Six s and d bosons between the U(5) and O(6) limits: the lowest L = 6 level

In the interacting boson model of a nucleus, six bosons occupy one s and five d states. With n_d the number of d bosons, d̃_m = (−1)^m d_(−m) and T_k = [d† × d̃] coupled to rank k,
H = 30 n_d − Q·Q, Q = d†s + s†d̃,
in units of the quadrupole strength. Bound E, the lowest energy with angular momentum L = 6.

After allowing for any numerical error, bounds are rounded outwards (lower ones down, upper ones up), and gaps come from the printed numbers. In the pair matrices, diagonal elements are rounded down, and the others away from zero.

Q is a generator of O(6), and Q·Q = σ(σ + 4) − τ(τ + 3) in the labels of O(6) and O(5). So at L = 6, H = f − σ(σ + 4), with f = 30 n_d + τ(τ + 3), and E is at least the sum of the parts' minima. This L allows τ = 3, 4, 5, 6 with n_d = τ, τ + 2, …, and f is least at n_d = 3, τ = 3. With σ ≤ 6, E ≥ 108 − 60 ≥ 48.00. The two parts both conserve τ, and together are tridiagonal in n_d, since σ(σ + 4) = 6·10 − P†P with P = d̃·d̃ − s². At τ = 3 the diagonal is (54, 130) and the off-diagonal −(√132), with no eigenvalue below 52.30. Next, τ = 4 has none below 89.38, τ = 5 none below 130.00 and τ = 6 none below 174.00. So E ≥ 52.30, which is sharp up to rounding, as these matrices are all of H.

H is also a sum over 15 pairs, once one-body terms are shared among 5 partners. On the pair states (s², d²) of spin 0, (sd, d²) of spin 2 and d² of spin 4, the pair Hamiltonian, rounded so that its lowest eigenvalues can only fall, is [−2, −4.4722; −4.4722, 11.6], [2.8, 0; 0, 11.6] and 11.6, with lowest eigenvalues ≥ −3.3389, 2.8 and 11.6. So E ≥ 15·(−3.3389) ≥ −50.09. Fixing ⟨L·L⟩ = 42 gives 16.96.

Squares of one-body operators can't be negative, so they can be subtracted from H first, as can any multiple of L·L − 42, which vanishes in this sector. The best choice, rounded, is O₁†·O₁ + 1.33 (L·L − 42), with O₁ = −0.3 d†s + 0.9 s†d̃. The pair matrices become [1.544, −3.2647; −3.2647, 27.768], [3.776, 0; 0, 19.788] and 1.168, with lowest eigenvalues ≥ 1.1436, 3.776 and 1.168. So E ≥ 15·1.1436 ≥ 17.15. Unrounded, the bound is 17.30. Reoptimized, it falls to 16.96 without the squares of rank 2, while any other one kind can be left out to these digits.

The lowest L = 6 states of the three symmetry limits, and diagonalization (17 states), give upper bounds. The relaxations' moments are uncertified.
source | bound on E | ⟨n_d⟩ | ⟨n_d²⟩ | ⟨Q·Q⟩
U(5) vibrator | ≤ 54.01 | 3.00 | 9.00 | 36.00
O(6) γ-soft rotor | ≤ 60.86 | 3.43 | 12.43 | 42.00
SU(3) rotor | ≤ 93.65 | 4.27 | 19.18 | 34.53
diagonalization | ≤ 52.31 | 3.04 | 9.34 | 38.98
with squares (30 ms) | ≥ 17.30 | 1.75 | 10.50 | 35.20
pairs and L·L (30 ms) | ≥ 16.96 | 1.83 | 10.96 | 37.84
So 52.30 ≤ E ≤ 52.31, with the lower bound from the tridiagonal matrices. Relative to the quadrupole energy 38.98, the gaps are 11% for the separate Casimirs, 91% for pairs with ⟨L·L⟩ fixed and 90% with squares. Those last two fix only the mean of L·L, and mixing 7/26 of the true L = 12 level into the L = 0 one meets that at the energy (7/26)·174.00 + (19/26)·(−35.47) ≈ 20.93, which no positivity condition could exclude.

Two lower bounds and the upper bound, for even L up to 8:
L | tridiagonal | with squares | E ≤
0 | −35.48 | −35.52 | −35.47
2 | −10.46 | −28.20 | −10.45
4 | 18.93 | −10.96 | 18.94
6 | 52.30 | 17.30 | 52.31
8 | 89.38 | 58.29 | 89.39
E(2) − E(0) lies between 25.01 and 25.03, and the ratio [E(4) − E(0)]/[E(2) − E(0)] between 2.17 and 2.18, which excludes a harmonic vibrator's 2 and a rigid rotor's 10/3.